Lower bounds from smaller clusters, for a biexciton with hole masses 2 and 1 and electron masses 3 and 1 in a plane

Four point charges move in a continuous plane, with H = Σ pᵢ²/2mᵢ + Σᵢ<ⱼ qᵢqⱼ/rᵢⱼ and ħ = 1. Particles 1 to 4 have charges −1, +1, +1, −1 and masses 3, 2, 1, 1. E is the bottom of the spectrum, at zero total momentum. Labels such as 12 name groups of particles. Bound E by splitting H.

Bounds are rounded outwards (lower ones down, upper ones up). Gaps, and percentages of them, come from the printed numbers.

If H is split into pieces, E is at least the sum of their ground energies. An attraction −g/r with kinetic energy νk²/2, where the momentum k is conjugate to the separation, has the ground energy −2g²/ν. An isolated pair has ν = 1/mᵢ + 1/mⱼ:
attracting pairs | g | ν | energy alone
12 | 1 | 5/6 | −2.4
13 | 1 | 4/3 | −1.5
24 | 1 | 1.5 | −4/3
34 | 1 | 2 | −1

Drop the repulsions (14, 23) and divide each particle's kinetic energy equally among its attractions. Rounded down, the pairs get ν₁₂ = 5/12; ν₁₃ = 2/3; ν₂₄ = 0.75; ν₃₄ = 1, so E ≥ −2[1/(5/12) + 1/(2/3) + 1/0.75 + 1/1] ≥ −12.467. Better, particle 1 gives 0.78 to 12 and 0.22 to 13; 2 gives 0.9 to 12 and 0.1 to 24; 3 gives 0.63 to 13 and 0.37 to 34; 4 gives 0.66 to 24 and 0.34 to 34. Then ν₁₂ = ν₂₄ = ν₃₄ = 0.71; ν₁₃ = 0.7033, and E ≥ −2[3 × 1/0.71 + 1/0.7033] ≥ −11.295.

At zero total momentum p₁ can be eliminated, and any combination Σcₙpₙ with cⱼ − cᵢ = 1 (and c₁ = 0) is conjugate to the separation of i and j. A semidefinite program picks
k₁₂ = p₂ + 0.324p₃ + 0.539p₄, ν₁₂ = 0.737
k₁₃ = 0.18p₂ + p₃ + 0.365p₄, ν₁₃ = 0.991
k₂₄ = −0.229p₂ + 0.167p₃ + 0.771p₄, ν₂₄ = 1.046
k₃₄ = 0.084p₂ − 0.445p₃ + 0.555p₄, ν₃₄ = 1.184
To three decimals, Σνk² is 0.832p₂² + 1.332p₃² + 1.333p₄² + 0.666p₂·p₃ + 0.666p₂·p₄ + 0.665p₃·p₄, and twice the kinetic energy is 0.833p₂² + 1.333p₃² + 1.333p₄² + 0.667p₂·p₃ + 0.667p₂·p₄ + 0.667p₃·p₄. Unrounded, the latter minus the former is positive semidefinite. So E ≥ −2[1/0.737 + 1/0.991 + 1/1.046 + 1/1.184] ≥ −8.334.

A triple can also keep part of a repulsion. Each takes a positive part of the kinetic form, which fixes its three ν (rounded here, with their shares of the isolated values; the rest of each is spent in triples that lack that pair). Its energy is at least inf (hφ)/φ for its Hamiltonian h and any φ > 0 (Barta). Here log φ is a polynomial of 255 terms in compactified distances, and Bernstein expansions verify the infimum. With optimized shares:
123: potential −0.53/r₁₂ − 0.75/r₁₃ + 0.76/r₂₃, with ν₁₂ = 0.4268 (51%), ν₁₃ = 0.7986 (60%), ν₂₃ = 0.3567 (24%). Its pair 13 alone would have −1.409, and the triple is above −1.4412.
124: potential −0.47/r₁₂ − 0.78/r₂₄ + 0.7/r₁₄, with ν₁₂ = 0.3954 (47%), ν₂₄ = 0.9465 (63%), ν₁₄ = 0.3152 (24%). Its pair 24 alone would have −1.286, and the triple is above −1.3292.
134: potential −0.25/r₁₃ − 0.57/r₃₄ + 0.3/r₁₄, with ν₁₃ = 0.4221 (32%), ν₃₄ = 0.9885 (49%), ν₁₄ = 0.1673 (13%). Its pair 34 alone would have −0.6574, and the triple is above −0.7457, by a smaller φ of 71 terms.
234: potential −0.22/r₂₄ − 0.43/r₃₄ + 0.24/r₂₃, with ν₂₄ = 0.3885 (26%), ν₃₄ = 0.7511 (38%), ν₂₃ = 0.1083 (7.2%). Its pair 34 alone would have −0.4923, and the triple is above −0.5825, by a smaller φ of 71 terms.
So E ≥ −1.4412 − 1.3292 − 0.7457 − 0.5825 ≥ −4.099.

From above, 200 correlated Gaussians give E ≤ −3.502, in ball arithmetic. Relative to that energy:
pieces | E ≥ | gap | seconds
pairs, equal shares | −12.467 | 256% | –
pairs, tuned shares | −11.295 | 223% | –
pairs, mixed momenta | −8.334 | 138% | 0.04
triples | −4.099 | 17% | 440
Thus −4.099 ≤ E ≤ −3.502, from the row for triples. Triples close 88% of the gap that pairs leave.

The rest is uncertified. The triples' own trial energies add up to −3.943, so up to about 26% of their gap comes from bounding them, and the rest from the splitting. With the repulsions dropped, the best triples would give about −8.03. In the Gaussian state the repulsion is 1.13 (14) and 1.14 (23), or 47% of the pairs' gap of 4.832. Each triple's mean in that state exceeds its bound. The last column is the loss, relative to |E|, of the best splitting without that triple and its copies.
triple | mean | excess, over all copies | loss without it
123 | −1.2902 | 0.1510 | 19%
124 | −1.1795 | 0.1497 | 18%
134 | −0.5872 | 0.1585 | 5.6%
234 | −0.4459 | 0.1366 | 4.9%

The relaxations' optimal ⟨1/r⟩, beside the Gaussian state's:
pairs | coupling | pairs' optimum | triples' optimum | Gaussians
12 | −1 | 5.43 | 3.8 | 4.29
13 | −1 | 4.04 | 2.2 | 1.60
14 | +1 | dropped | 1.1 | 1.13
23 | +1 | dropped | 1.1 | 1.14
24 | −1 | 3.82 | 2.1 | 1.49
34 | −1 | 3.38 | 2.0 | 1.90